Replacing the long-range repulsion in a C₁₂H₁₂ non-Kekulé diradical with one square by a short-range lower bound

The molecule is C₁₂H₁₂, with the SMILES [CH2]C([CH2])=C(C=C)C1=CC(C=C)=C1. Its 12 carbons, numbered in that order, have one π orbital each, and the 12 bonds are 1–2–3, 4–5–6, 7–8–9–10–11, 2–4, 4–7, 7–12 and 9–12. The Hamiltonian is H = −t Σ hᵢⱼ + U Σ nᵢ↑nᵢ↓ + Σ Vᵢⱼ(nᵢ − 1)(nⱼ − 1), where hᵢⱼ = Σσ (c†ᵢσ cⱼσ + h.c.) hops along a bond. Here t = 2.4 eV and U = 11.26 eV. The geometry is idealized as flat, with bonds of 1.4 Å, regular rings, radial bonds from the rings and 120° angles in the chains; 1–2–4–5, 2–4–5–6, 2–4–7–8 and 12–9–10–11 are trans. The last sum has each pair of atoms once. At r Å apart, Vᵢⱼ is Ohno's form U/√(1 + (Ur/14.4)²) rounded to 0.01 eV, which at the shortest distances gives 7.59 eV at 1.40 Å, 6.11 eV at 1.98 Å and 5.25 eV at 2.425 Å.

E₀ is the lowest energy of this finite Pariser–Parr–Pople model with 12 π electrons. How much of the repulsion can a short-range model keep, while staying below it as an operator?

Bounds are rounded outwards (lower ones down, upper ones up), and the uniform repulsion W is rounded down. Errors come from the printed numbers.

Up to one-body terms the repulsion is ½Σᵢⱼ Vᵢⱼnᵢnⱼ, with Vᵢᵢ = U. Some of its rows are:
atom 1: 11.26, 7.59, 5.25, 5.25, 3.67, 2.87, 4.68, 3.30, 3.31, 2.61, 2.15, 4.70
atom 2: 7.59, 11.26, 7.59, 7.59, 5.25, 3.67, 5.25, 3.60, 3.24, 2.50, 2.13, 4.30
atom 3: 5.25, 7.59, 11.26, 5.25, 4.68, 3.28, 3.67, 2.79, 2.50, 2.03, 1.79, 3.08
atom 4: 5.25, 7.59, 5.25, 11.26, 7.59, 5.25, 7.59, 4.99, 3.98, 2.91, 2.50, 4.99
atom 5: 3.67, 5.25, 4.68, 7.59, 11.26, 7.59, 5.25, 4.30, 3.24, 2.50, 2.28, 3.60
atom 6: 2.87, 3.67, 3.28, 5.25, 7.59, 11.26, 4.68, 4.70, 3.31, 2.61, 2.50, 3.30

Put xᵢ = nᵢ − 1, so that Σxᵢ = 0; all eigenvalues below are on such neutral vectors. If V − W is positive semidefinite on them, dropping ½x·(V − W)x can only lower the energy. This is Onsager's argument, and it leaves the repulsion W and a one-body potential. The simpler model's ground state, tried in the full H, also gives an upper bound. A uniform on-site W can be as large as V's least eigenvalue, 1.693 eV, whose charge pattern is (0.08, −0.34, 0.11, 0.53, −0.25, 0.06, −0.51, 0.29, −0.29, 0.12, −0.07, 0.27). With W = 1.69 eV, the dropped term's mean in H's numerical ground state is spread over V's eigenvectors as follows.

eigenvalue v | ⟨x²⟩ along it | ½(v − 1.69)⟨x²⟩
1.693 | 0.6442 | 0.001
1.984 | 0.5570 | 0.082
2.712 | 0.5351 | 0.273
3.025 | 0.5662 | 0.378
4.144 | 0.4341 | 0.533
4.914 | 0.3380 | 0.545
5.817 | 0.2705 | 0.558
5.916 | 0.2463 | 0.520
11.128 | 0.1174 | 0.554
12.480 | 0.0642 | 0.346
20.492 | 0.0562 | 0.528

A small semidefinite program then chooses, for each of three ranges, a W that is positive semidefinite on neutral vectors and makes that mean nearly least, and V − W ⪰ 0 is checked exactly after rounding. The longest-ranged W is not shown. The table has each entry where some W isn't 0.

atom or pair | V | W on-site | W up to one bond
1 | 11.26 | 5.10 | 4.42
2 | 11.26 | 0.73 | 4.32
3 | 11.26 | 5.30 | 5.35
4 | 11.26 | 1.85 | 4.20
5 | 11.26 | 1.03 | 4.98
6 | 11.26 | 5.01 | 5.92
7 | 11.26 | 0.99 | 3.59
8 | 11.26 | 2.60 | 4.36
9 | 11.26 | 0.75 | 2.82
10 | 11.26 | 2.12 | 5.77
11 | 11.26 | 3.83 | 7.09
12 | 11.26 | 2.68 | 3.67
1–2 | 7.59 | 0 | 1.44
2–3 | 7.59 | 0 | 1.57
2–4 | 7.59 | 0 | 1.28
4–5 | 7.59 | 0 | 1.29
4–7 | 7.59 | 0 | 1.14
5–6 | 7.59 | 0 | 2.41
7–8 | 7.59 | 0 | 1.19
7–12 | 7.59 | 0 | 0.92
8–9 | 7.59 | 0 | 0.73
9–10 | 7.59 | 0 | 1.22
9–12 | 7.59 | 0 | 0.49
10–11 | 7.59 | 0 | 3.02

Each interacting model's energy is certified by Barta's inequality in Lieb's cone of spin-reflection-positive states, in about 17 s. The best determinant found, with Sᶻ = 1, gives −22.296 eV, which is 1.314 eV above the last row's upper bound. Errors are measured from that bound, as shares of this correlation energy.

W | largest eigenvalue of V − W | dropped term's mean in H's state | Σ⟨nᵢ↑nᵢ↓⟩ in the simpler model | E₀ ≥ | E₀ ≤ | lower bound's error
none (Hartree) | 20.49 | 7.555 | degenerate | −33.185 | – | 729%
uniform on-site | 18.80 | 4.318 | 2.41 | −28.823 | −22.440 | 397%
on-site | 18.11 | 2.981 | 2.20 | −27.160 | −22.858 | 270%
up to one bond | 13.08 | 1.474 | 2.09 | −25.249 | −23.410 | 125%
up to two bonds | 7.73 | 0.851 | 2.01 | −24.519 | −23.546 | 69%
all of V | 0.00 | 0.000 | 1.91 | −23.611 | −23.610 | –

Cutting V off in the fluctuations x, while keeping the one-body potential, isn't safe. Taking U alone or U and the bonds' Vᵢⱼ as W leaves least eigenvalues of −9.57 and −11.27 eV in V − W, and gives energies of about −13.893 and −31.196 eV, the first of which is above E₀.